Rydberg blockade on a 9-site patch of the kagome lattice, at detuning Δ = 4

9 atoms sit on a triangular grid of spacing 1 (dots are empty):
 .   1   2   .
   .   3   .
 4   5   6   7
   8   .   9
A radius of 2.3 blockades 27 pairs. No such pair may be doubly excited. In units of half the Rabi frequency, H = −Σ σˣᵢ − Δk on the allowed configurations, where k counts excited atoms and Δ = 4. Bound the lowest energy E₀.

Bounds, including those on Hψ/ψ, ⟨k⟩ and the cliques' levels, are rounded outwards (lower ones down, upper ones up). Widths come from the printed bounds.

Keeping the blockade only inside the cliques {1,2,3,5,6}, {4,8}, {7,9} enlarges the space, which can only lower the energy. Each clique is then a superatom whose drive grows as √size, with lowest level −(4 + √(16 + 4×5))/2 = −5 and −(4 + √(16 + 4×2))/2 > −4.45, so E₀ ≥ −5 − 2×4.45 = −13.9.

Off-diagonal elements are ≤ 0, so E₀ ≥ min Hψ/ψ for any ψ > 0 (Barta). The N(k) configurations with k excitations leave at most F(k) atoms free to be excited. Take ψ = 1.54ᵏ. Then Hψ/ψ (last column) is lowest for an excited set that leaves the most free:
k | N | such a set | its free atoms | F | −k/1.54 − 4k − 1.54F ≥
0 | 1 | {} | {1…9} | 9 | −13.86
1 | 9 | {1} | {7,8,9} | 3 | −9.27
2 | 9 | {1,7} | {8} | 1 | −10.84
3 | 2 | {1,7,8} | {} | 0 | −13.95
So this ψ gives E₀ ≥ −13.95. From above, ψ = 5.9ᵏ weights the rows by N×34.81ᵏ ≈ 1, 313, 10,906, 84,361. The unrounded weights give ⟨k⟩ ≥ 2.879, so E₀ ≤ −(4 + 2/5.9)⟨k⟩ ≤ −12.49.

Now let ψ be any function of k. Barta gives E₀ ≥ −12.75 if every ratio r(k) = ψ(k+1)/ψ(k) has F(k)r(k) ≤ 12.75 − 4k − k/r(k−1). Rounding each down:
  r(0) = 12.75/9 → 1.416
  r(1) = (12.75 − 4 − 1/1.416)/3 → 2.681
  r(2) = (12.75 − 8 − 2/2.681)/1 → 4.004
and finally 12.75 − 12 − 3/4.004 ≈ 0.00075 ≥ 0. This is a tridiagonal eigenproblem with squared off-diagonals (k+1)F(k) = 9, 6, 3. Rayleigh's upper bound replaces F(k) by its mean (k+1)N(k+1)/N(k), giving 9, 2²×9/9 ≈ 4.00, 3²×2/9 ≈ 2.00.

Or each excited atom brings its own factor:
atoms | neighbours | factor | true occupation ≈
1, 2, 4, 7, 8, 9 | 1: {2…6} | 2.18 | 0.47
3, 5, 6 | 3: {1,2,4…9} | 0.11 | <0.0001
Of the 21 configurations, none is worse than the first of these three:
  none excited, all free: −6×2.18 − 3×0.11 ≥ −13.410
  {1,7,8} excited, none free: −12 − 3/2.18 ≥ −13.377
  {3} excited, none free: −4 − 1/0.11 ≥ −13.091
So E₀ ≥ −13.410, against −13.95 with one factor.

Barta's and Rayleigh's bounds, each optimized separately, with parameters counted after symmetry and widths relative to the 0.714027 that driving provably gains below −12:
  ψ(k), from the two tridiagonal eigenvalues (3 parameters): [−12.7494, −12.5015], 35%
  a factor per excited atom (2 parameters): [−13.3785, −12.5028], 123%
  × a function of k (4 parameters): [−12.7463, −12.5287], 30%
  × a factor per free atom (5 parameters): [−12.714029, −12.714027], <0.001%
  eigenvector (all 21 configurations): [−12.714028, −12.714027]

Eigenvectors also give E₀ ≥ −12.0077 at Δ = 3.75 and −13.4251 at 4.25. By concavity in Δ, the ground state's ⟨k⟩ lies between 4(12.714027 − 12.0077) = 2.825308 and 4(13.4251 − 12.714027) = 2.844292. So a measurement finds one of the 2 maximum independent sets with probability ≥ ⟨k⟩ − 2 ≥ 0.825308 (numerically 0.85).